The quadrupole moment Θ_zz of krypton difluoride from energy bounds alone

Krypton difluoride, KrF₂, is linear, in the order F–Kr–F along z. It has F–Kr = 1.91 Å. Ĥ is the Coulomb Hamiltonian of 10 electrons (44 more are frozen) in 8 orbitals: 2πg⁴ 4πu⁴ 8σg² of Hartree–Fock (RHF) in cc-pVDZ, and the span of their 3 most occupied MP2 natural virtuals. Its rounded integrals define a finite-basis problem, not the continuum one. Energies are in mEh, with totals counted from E(RHF) = −2950.573 Eh. The Fock levels are 2πg −632 (100% on F), 4πu −571 (60% on F), 8σg −515 (97% on F), 6σu 96 and 3πg 1189. Percentages are uncertified weights of orbitals on sets of like atoms and, below, of vectors in excitations i → a of the RHF determinant (only the largest are listed).

ψ is the lowest of 178 ¹Ag states (in D₂h), and A is the quadrupole moment Θ_zz, ½Σq(3z² − r²) over all charges q, about the centre of nuclear charge (in ea₀²). Operators are projected on these states. Enclose ⟨A⟩ in ψ from the concavity of the lowest energy of Ĥ + λA, using a sharp floor under the second level and these trial states, found anew at each λ in fixed orbitals: configuration interaction truncated by excitation rank. Bounds are rounded outwards. Widths are taken from the printed bounds; other table entries, intermediate steps and diagnostics use unrounded values.

As exceptions, the worked example's bounds on ⟨A⟩, its δ, each λ* and ratios quoted in the text come from the printed numbers. The Ritz bound U is rounded up, and Temple's L down.

Shell by shell, RHF gives 95.348 (nuclei and frozen electrons) − 4×12.517 (2πg) − 4×7.368 (4πu) − 2×12.783 (8σg) ≈ −9.8. A's spectrum lies between A₋ = −19.9 and A₊ = 13.7. With ψ as a trial state, the lowest ¹Ag level of Ĥ + λ(A + 9.8) obeys E₀(λ) ≤ E₀(0) + λ(⟨A⟩ + 9.8). So ⟨A⟩ is enclosed by a Ritz bound U ≥ E₀(0) and Temple's L = E − σ²/(β − E) ≤ E₀(±λ), where E and σ are a trial state's mean energy and spread. β is the second level (at λ = 0, 70% 4πu² → 6σu²) rounded down, and is proved by an untimed Cholesky factorization after lifting the lowest state. λ is in mEh per ea₀².

CISDT (68 functions) has U = −68.75. At λ = 50, L = −54.272 − 47.643²/(574 + 54.272) ≈ −57.89, so ⟨A⟩ ≥ −9.8 + (−57.89 + 68.75)/50 ≈ −9.6. At λ = −20, L = −83.710 − 80.188²/(354 + 83.710) ≈ −98.41, so ⟨A⟩ ≤ −9.8 + (−68.75 + 98.41)/20 ≈ −8.3.
λ | E | σ | β | L | ⟨A⟩
−100 | −502.10 | 199 | −403 | −902.72 | ≤ −1.4
−50 | −135.56 | 122 | 111 | −196.36 | ≤ −7.2
−20 | −83.71 | 80.2 | 354 | −98.41 | ≤ −8.3
−10 | −75.19 | 72.5 | 411 | −86.00 | ≤ −8.0
−5 | −71.75 | 69.3 | 435 | −81.22 | ≤ −7.3
0 | −68.75 | 66.4 | 456 | −77.15 | –
10 | −63.85 | 61.4 | 490 | −70.66 | ≥ −10.0
20 | −60.15 | 57.2 | 517 | −65.81 | ≥ −9.7
50 | −54.27 | 47.6 | 574 | −57.89 | ≥ −9.6
100 | −56.47 | 37.5 | 633 | −58.51 | ≥ −9.7
200 | −89.39 | 29.1 | 700 | −90.47 | ≥ −10.0

Summed over excited states, the uncertified curvature −E₀″(0) is χ = 2×1.97²/797 (88% 8σg² → 6σu²) + 2×0.532²/991 (63% 2πg² → 6σu²) + 2×1.69²/1606 (60% 2πg → 3πg) + 2×1.21²/1643 (71% 4πu 8σg → 6σu 3πg) + … ≈ 0.0158. If the uncertainty δ = U − L(0) = 8.40 and χ stayed constant, ±λ would give a width of 2δ/λ + χλ, which is least, 1.0, at λ* = √(16.80/0.0158) ≈ 33. Of the actual 1.3, rounding aside, about 57% comes from the errors of L, 38% from curvature and the rest from the error of U. Upper bounds E cannot replace L: doing so at λ = ±1 would claim [−9.248, −9.233], and miss the true −9.221.

For each trial space, trying round λ in a range set by λ*, the excitation gap and A's spread, and with the width in units of 0.533, the distance from RHF's −9.754 to the uncertified true −9.221:
trial | dimension | ms each | δ | λ* | best λ tried | lower | upper | width
RHF | 1 | <0.1 | 290 | 190 | 200, −20 | −12 | 9 | 39
CISD | 26 | 0.4 | 15 | 44 | 50, −20 | −9.8 | −8.0 | 3.4
CISDT | 68 | 0.3 | 8.4 | 33 | 50, −20 | −9.6 | −8.3 | 2.4
CISDTQ | 138 | 0.7 | 0.31 | 6.3 | ±5 | −9.32 | −9.11 | 0.39
CISDTQ5 | 166 | 0.8 | 0.011 | 1.2 | ±1 | −9.239 | −9.201 | 0.071

From CISDT to CISDTQ5, δ shrinks 760-fold and the width 34-fold. The RHF value, −9.754002, is first excluded by CISDT, and CISDTQ5 proves that correlation in this space raises ⟨A⟩ by 0.515 to 0.554 ea₀². ⟨A⟩ is negative, as CISD is the first to prove. Of the uncertified shift, 0.533, changes of occupation (chiefly 2πg −0.006, 4πu −0.011, 8σg −0.085, 6σu +0.087 and 3πg +0.015) supply 0.485. The other 0.048 is off-diagonal, A_pq times the density matrix, with its largest term from 2πg–3πg (4×1.01×0.0120 ≈ 0.048).

Varying F–Kr, with new orbitals, CISDTQ5 gives:
F–Kr | RHF value | β − U | δ | λ | lower | upper
1.70 Å | −7.84 | 917 | 0.0053 | ±1 | −7.617 | −7.596
1.91 Å | −9.75 | 526 | 0.011 | ±1 | −9.239 | −9.201
2.20 Å | −10.99 | 198 | 0.070 | ±1 | −9.22 | −9.00